Blume–Emery–Griffiths model on the layered tetragonal lattice, with J₁, J₂, J₃, K₁, h and D

The infinite layered tetragonal lattice consists of the integer points (x, y, z), with metric R² = 2x² + 2y² + 3z². Each site has a spin S = 0 or ±1, and H = Σ J SᵢSⱼ + Σ K Sᵢ²Sⱼ² + Σ D Sᵢ² − Σ h Sᵢ, counting each pair once, with couplings labelled by symmetry class.

class | R² | example | pairs per site
1 | 2 | (0,0,0) to (1,0,0) | 2
2 | 3 | (0,0,0) to (0,0,1) | 1
3 | 4 | (0,0,0) to (1,1,0) | 2

Bound the ground-state energy per site, E₀, for (J₁, J₂, J₃, K₁, h, D) = (6, 2, 1, 2, 12, 4), (6, −4, 4, 5, 6, 8), (12, 8, 7, 6, 13, 1) and (6, 4, 4, 3, 22, 3).

With spatial averages M = ⟨S⟩, Q = ⟨S²⟩, C = ⟨SᵢSⱼ⟩ and X = ⟨Sᵢ²Sⱼ²⟩, the energy per site is E = 2J₁C₁ + J₂C₂ + 2J₃C₃ + 2K₁X₁ − hM + DQ. An inequality that holds in every state of a small cluster can be averaged over all the cluster's symmetry images. That makes it a linear constraint on these moments in any configuration, periodic or not. Below, a, b, c, … are the values on a cluster's sites, in order, and brackets give the classes of their pairs. Each step adds a constraint that the last optimum violates, and minimizes E again. The steps were picked from a wider search, with the final certificate known.

For (6, 2, 1, 2, 12, 4), E = −12M + 4Q + 12C₁ + 2C₂ + 2C₃ + 4X₁. Term by term, E ≥ −28 at the moments (M, Q, C₁, C₂, C₃, X₁) = (1, 0, −1, −1, −1, 0).
On the site a (0,0,0), the integer N = a has ⟨N⟩ = M and ⟨N²⟩ = Q, so N(N−1) ≥ 0 gives L₁ = −M + Q ≥ 0. It was −1 at the last optimum; now linear programming gives E ≥ −24 at (1, 1, −1, −1, −1, 0).
On (0,0,0), (1,0,0) [in class 1], (a+b)(a+b−1) ≥ 0 gives L₂ = −M + Q + C₁ ≥ 0. It was −1; now E ≥ −12 at (1, 1, 0, −1, −1, 0).
On (0,0,0), (0,0,1) [in class 2], (a+b)(a+b−1) ≥ 0 gives L₃ = −M + Q + C₂ ≥ 0. It was −1, but (0, 1, −1, −1, −1, 0) still reaches −12.
On the sites of L₂, −a² − b² + a²b² ≥ −1 in all 3² states, so L₄ = 1 − 2Q + X₁ ≥ 0. It was −1; now E ≥ −8 at (0, 1, −1, −1, −1, 1).
On the right triangle a (0,0,0), b (1,0,0), c (0,1,0) [ab, ac in class 1; bc in 3], (3a+2b+2c−1)(3a+2b+2c−2) ≥ 0 gives L₅ = 2 − 21M + 17Q + 24C₁ + 8C₃ ≥ 0. It was −13; now E ≥ −21/4 at (−1/2, 1/2, −1, −1, 3/8, 0).
On the sites of L₂, ab + a²b² ≥ 0 in all 3² states, so L₆ = C₁ + X₁ ≥ 0. It was −1; now E ≥ −19/4 at (0, 1, −1, −1, 5/8, 1).
On the sites of L₅, (2a+b+c)(2a+b+c−1) ≥ 0 gives L₇ = −2M + 3Q + 4C₁ + C₃ ≥ 0. It was −3/8; now E ≥ −58/13 at (3/13, 1, −10/13, −10/13, 7/13, 1).
On the sites of L₃, −a − b + ab ≥ −1 in all 3² states, so L₈ = 1 − 2M + C₂ ≥ 0. It was −3/13; now E ≥ −31/7 at (3/14, 11/14, −4/7, −4/7, 5/14, 4/7).
On the sites of L₅, −2a − b − c + 2a² + 2ab + 2ac + bc ≥ −1 in all 3³ states, so L₉ = 1 − 4M + 2Q + 4C₁ + C₃ ≥ 0. It was −3/14; now E ≥ −4 at (1/2, 1/2, 0, 0, 0, 0).
The certificate is E + 4 = 4L₆ + 2L₈ + 2L₉, in which no term is negative. From above, a search of periodic cells suggests S = −1 where x + y + z ≡ 0 mod 2; otherwise S = +1 (2-site cell). Per cell SᵢSⱼ sums to −4 over 4, −2 over 2 and 4 over 4 pairs, and the moments are (0, 1, −1, −1, 1, 1), so E₀ = −4.
Relative to the ordering energy (a uniformly random configuration’s energy minus this one’s), 40/9 + 4 = 76/9, the gap went 284%, 237%, 95%, 95%, 47%, 15%, 8.9%, 5.5%, 5.1%, 0, and dropping one constraint reopens it to 4.7% (L₆) or 5.1% (L₉). Dropping just L₈ costs nothing. The simpler choice of S = 0 everywhere has moments (0, 0, 0, 0, 0, 0), so the certificate's nonzero terms are L₈ = 1 and L₉ = 1, and it lies 2·1 + 2·1 = 4 above the lower bound.

For (6, −4, 4, 5, 6, 8), E = −6M + 8Q + 12C₁ − 4C₂ + 8C₃ + 10X₁. With L₁ to L₉, E ≥ −270/29 at (−1/29, 9/29, 0, 1, −1, 0).
On (0,0,0), (1,1,0) [in class 3], (a+b)(a+b−1) ≥ 0 gives L₁₀ = −M + Q + C₃ ≥ 0. It was −19/29; now E ≥ −13/2 at (−1, 0, −1/4, 1, −1, 1/4).
On the sites of L₃, (a−b)(a−b−1) ≥ 0 gives L₁₁ = Q − C₂ ≥ 0. It was −1; now E ≥ −30/7 at (−2/7, 5/7, −3/7, 5/7, −1, 3/7).
On the sites of L₅, (a+3b+3c)(a+3b+3c−1) ≥ 0 gives L₁₂ = −7M + 19Q + 12C₁ + 18C₃ ≥ 0. It was −53/7; now E ≥ −5/2 at (5/28, 17/28, −3/14, 17/28, −3/7, 3/14).
On the sites of L₅, (a+2b+2c)(a+2b+2c−1) ≥ 0 gives L₁₃ = −5M + 9Q + 8C₁ + 8C₃ ≥ 0. It was −4/7; now E ≥ −9/4 at (1/24, 13/24, −1/12, 13/24, −1/2, 1/12).
On the sites of L₅, b² + c² + ab + ac + 2bc ≥ 0 in all 3³ states, so L₁₄ = Q + C₁ + C₃ ≥ 0. It was −1/24; now E ≥ −20/9 at (1/9, 5/9, −1/9, 5/9, −4/9, 1/9).
On the square a (0,0,0), b (1,0,0), c (0,1,0), d (1,1,0) [ab, ac, bd, cd in 1; ad, bc in 3], N = a+b+c+d has ⟨N⟩ = 4M and ⟨N²⟩ = 4Q + 8C₁ + 4C₃, so N(N−1) ≥ 0 gives L₁₅ = −M + Q + 2C₁ + C₃ ≥ 0. It was −2/9; now E ≥ −2 at (0, 1/2, 0, 1/2, −1/2, 0).
The certificate is E + 2 = 2L₄ + L₁₀ + 4L₁₁ + 2L₁₄ + 5L₁₅ + 8X₁. Take S = −1 at (0,0,0); S = +1 at (1,1,0); otherwise S = 0, with periods (0,0,1), (2,0,0), (0,2,0) (4-site cell). Per cell SᵢSⱼ sums to 0 over 8, 2 over 4 and −4 over 8 pairs, which matches the optimum, so E₀ = −2.
Relative to the ordering energy, 88/9 + 2 = 106/9, the gap went 62%, 38%, 19%, 4.2%, 2.1%, 1.9%, 0, and dropping one constraint reopens it to 17% (L₄), 0.65% (L₁₀), 17% (L₁₁), 0.77% (L₁₄) or 1.9% (L₁₅). For general couplings the multipliers are (2J₃ − J₂ − D)/2 on L₄, (2J₃ + h − 2J₁)/2 on L₁₀, −J₂ on L₁₁, 2J₃ − h on L₁₄, (2J₁ − 2J₃ + h)/2 on L₁₅ and (J₂ − 2J₃ + 4K₁ + D)/2 on X₁. Varying J₂ alone, the proof holds for −20 ≤ J₂ ≤ 0. Below −20 the structure is beaten by S = −1 where y ≡ 0 mod 2; otherwise S = +1 (2-site cell), with moments (0, 1, 0, 1, −1, 1). Above 0 it is beaten by S = −1 at (0,0,0); S = +1 at (0,0,1); otherwise S = 0, with periods (1,1,1), (1,−1,1), (−1,1,1) (4-site cell), with moments (0, 1/2, 0, −1/2, −1/2, 0).

For (12, 8, 7, 6, 13, 1), E = −13M + Q + 24C₁ + 8C₂ + 14C₃ + 12X₁. With L₁ to L₁₅, E ≥ −35/3 at (−1/3, 2/3, −1/3, −1, −1/3, 1/3).
On the sites of L₃, (a+b)(a+b+1) ≥ 0 gives L₁₆ = M + Q + C₂ ≥ 0. It was −2/3; now E ≥ −21/2 at (0, 1/2, 0, −1/2, −1/2, 0).
The certificate is E + 21/2 = (7/2)L₃ + (21/2)L₄ + 2L₁₀ + 12L₁₅ + (9/2)L₁₆ + (3/2)X₁. Take S = −1 at (0,0,0); S = +1 at (0,0,1); otherwise S = 0, with periods (1,1,1), (1,−1,1), (−1,1,1) (4-site cell). Per cell SᵢSⱼ sums to 0 over 8, −2 over 4 and −4 over 8 pairs, which matches the optimum, so E₀ = −21/2.
Relative to the ordering energy, 6 + 21/2 = 33/2, the gap went 7.1%, 0, and dropping one constraint reopens it to 7.1% (L₃), 64% (L₄), 31% (L₁₅) or 7.1% (L₁₆). Dropping just L₁₀ costs nothing. For general couplings the multipliers are (J₂ − 2J₃ + h)/2 on L₃, (J₂ + 2J₃ − D)/2 on L₄, 2J₃ − J₁ on L₁₀, J₁ on L₁₅, (J₂ + 2J₃ − h)/2 on L₁₆ and (4K₁ + D − J₂ − 2J₃)/2 on X₁. Varying h alone, the proof holds for 6 ≤ h ≤ 22.

For (6, 4, 4, 3, 22, 3), E = −22M + 3Q + 12C₁ + 4C₂ + 8C₃ + 6X₁. With L₁ to L₁₆, E ≥ −19/2 at (1/2, 1/2, 0, 0, 0, 0).
On the sites of L₁₅, N = a+b+c+d has ⟨N⟩ = 4M and ⟨N²⟩ = 4Q + 8C₁ + 4C₃, so (N−1)(N−2) ≥ 0 gives L₁₇ = 1 − 6M + 2Q + 4C₁ + 2C₃ ≥ 0. It was −1; now E ≥ −7 at (1/4, 1/2, 0, −1/4, −1/4, 0).
On the square a (0,0,0), b (1,0,0), c (0,1,0), d (1,1,0), add these lines, whose means follow the arrows:
  −2(a + b + c + d) → −8M
  ab + ac + bd + cd → 4C₁
  2(ad + bc) → 4C₃
  a²b² + a²c² + b²d² + c²d² → 4X₁
Over 3⁴ states the least sum is −2, so L₁₈ = 1 − 4M + 2C₁ + 2C₃ + 2X₁ ≥ 0. It was −1/2; now E ≥ −25/4 at (1/4, 3/4, 0, −1/2, −1/2, 1/2).
The certificate is E + 25/4 = 3L₃ + 2L₄ + L₈ + (3/2)L₁₅ + (5/4)L₁₇ + 2L₁₈. Take S = −1 at (0,0,0); S = 0 at (0,1,0); otherwise S = +1, with periods (1,1,1), (1,−1,1), (−1,1,1) (4-site cell). Per cell SᵢSⱼ sums to 0 over 8, −2 over 4 and −4 over 8 pairs, which matches the optimum, so E₀ = −25/4.
Relative to the ordering energy, 14/3 + 25/4 = 131/12, the gap went 30%, 6.9%, 0, and dropping one constraint reopens it to 4.6% (L₃), 4.6% (L₄), 2.3% (L₁₅), 5.7% (L₁₇) or 6.9% (L₁₈). Dropping just L₈ costs nothing. As C₂ = −1/2 + L₈ + L₁₅ − (1/2)L₁₇, any configuration within ε of E₀ has −1/2 − (2/5)ε ≤ C₂ ≤ −1/2 + ε.

The searches whose results were kept took 0.5 s.